Making a bootstrap see the offset charge of a loop of three Josephson junctions

Superconducting islands 1 and 2 and the ground, 0, are joined by the junctions 1–0, 1–2 and 2–0. A junction of the default area, 1, has capacitance C and Josephson energy 0.25, in units of e²/2C. A further capacitance 0.5C joins 1–2. H = 4(n − g)ᵀc⁻¹(n − g) + V, where c is the capacitance matrix in units of C, nⱼ = −i ∂/∂φⱼ counts Cooper pairs, with no cut-off, the offset charges are g = (0.5, 0), and
  V = −0.25 cos φ₁ − 0.25 cos φ₂ − 0.25 cos(φ₁ − φ₂).
Bound the ground energy E₀.

Bounds, including those on the charging energy, ε and the shift, are rounded outwards (lower ones down, upper ones up). Gaps and percentages come from the printed numbers.

Here c = [2.5, −1.5; −1.5, 2.5], so the charging energy at g = 0 is 2.5n₁² + 3n₁n₂ + 2.5n₂². With the offsets it is 2.5n₁² + 3n₁n₂ + 2.5n₂² − 2.5n₁ − 1.5n₂ + 0.625. With uⱼ = exp(iφⱼ), n − g has the same commutators as n, so squares alone can't prove more than the ground energy at g = 0. But charges are integers, which makes each of these products P nonnegative:
  n₁(n₁ − 1), n₂(n₂ − 1), (n₁ + n₂)(n₁ + n₂ − 1), (n₁ − n₂)(n₁ − n₂ − 1)

Subtracting
  0.8n₁(n₁ − 1) + 1.3(n₁ + n₂)(n₁ + n₂ − 1)
leaves the charging energy 0.4n₁² + 0.4n₁n₂ + 1.2n₂² − 0.4n₁ − 0.2n₂ + 0.625, which is at least 0.525 for all real n. Its offset can only raise the energy, so E₀ ≥ 0.525 + min ε, where ε is the local energy of any exp F under 0.4n₁² + 0.4n₁n₂ + 1.2n₂² + V. Take
  F = 0.45 cos φ₁ + 0.17 cos φ₂ + 0.17 cos(φ₁ − φ₂)
  ∂₁F = −0.45 sin φ₁ − 0.17 sin(φ₁ − φ₂)
  ∂₂F = −0.17 sin φ₂ + 0.17 sin(φ₁ − φ₂)
  ε = −0.07518 − 0.0989 cos φ₁ − 0.0613 cos φ₂ + 0.0405 cos 2φ₁ + 0.0153 cos(φ₁ + φ₂) − 0.0613 cos(φ₁ − φ₂) + 0.01734 cos 2φ₂ + 0.0153 cos(2φ₁ − φ₂) + 0.0289 cos(φ₁ − 2φ₂) + 0.01734 cos(2φ₁ − 2φ₂)
A sum of squares proves ε ≥ −0.23, so E₀ ≥ 0.295. On the charge states (0, 0), (0, 1), (1, −1), (1, 0), (2, −1),
  H = [0.625, −0.125, −0.125, −0.125, 0; −0.125, 1.625, 0, −0.125, 0; −0.125, 0, 1.625, −0.125, −0.125; −0.125, −0.125, −0.125, 0.625, −0.125; 0, 0, −0.125, −0.125, 3.625],
and the vector (0.98, 0.21, 0.21, 1, 0.05) gives E₀ ≤ 0.444.

Level L imposes ⟨O†O⟩ ≥ 0 on products of up to L of V's exponentials, or up to L − 1 and one charge, and ⟨O†PO⟩ ≥ 0 on products of up to L − 1. The duals are checked exactly. The gap is the distance to the best upper bound, relative to the shift E₀(g) − E₀(0) ≈ 0.476.

L | free moments | lower bound without P | with P | gap | seconds
1 | 20 | −0.10 | 0.30 | 0.28 | 0.04
2 | 98 | −0.0451 | 0.4295 | 0.0033 | 0.5
3 | 248 | −0.044788 | 0.431042 | 4.8×10⁻⁵ | 9

A trial state with all |nⱼ| ≤ 15 gives E₀ ≤ 0.431065. At g = 0, the last bound without P and a similar trial state put E₀(0) in [−0.044788, −0.044786], so the shift lies in [0.475828, 0.475853].

kept at level 2 (selected cases) | lower bound | part of the full gain
no P | −0.0451 | 0%
only ⟨P⟩ ≥ 0 | 0.3764 | 88.8%
only single islands' P | 0.2680 | 66.0%
only P = n₁(n₁ − 1) | 0.2680 | 66.0%
only P = n₂(n₂ − 1) | −0.0451 | 0%
only P = (n₁ + n₂)(n₁ + n₂ − 1) | 0.3522 | 83.7%
everything | 0.4295 | 100%

The last optimum without P has ⟨n⟩ = g, and its least ⟨P⟩ is ⟨(n₁ + n₂)(n₁ + n₂ − 1)⟩ = −0.24, which no integer charge allows.

As the first offset varies:

g₁ | E₀, from level 2 and a trial state
0 | [−0.04509, −0.04478]
0.1 | [−0.02128, −0.02086]
0.2 | [0.04987, 0.05044]
0.3 | [0.16615, 0.16697]
0.4 | [0.3182, 0.3193]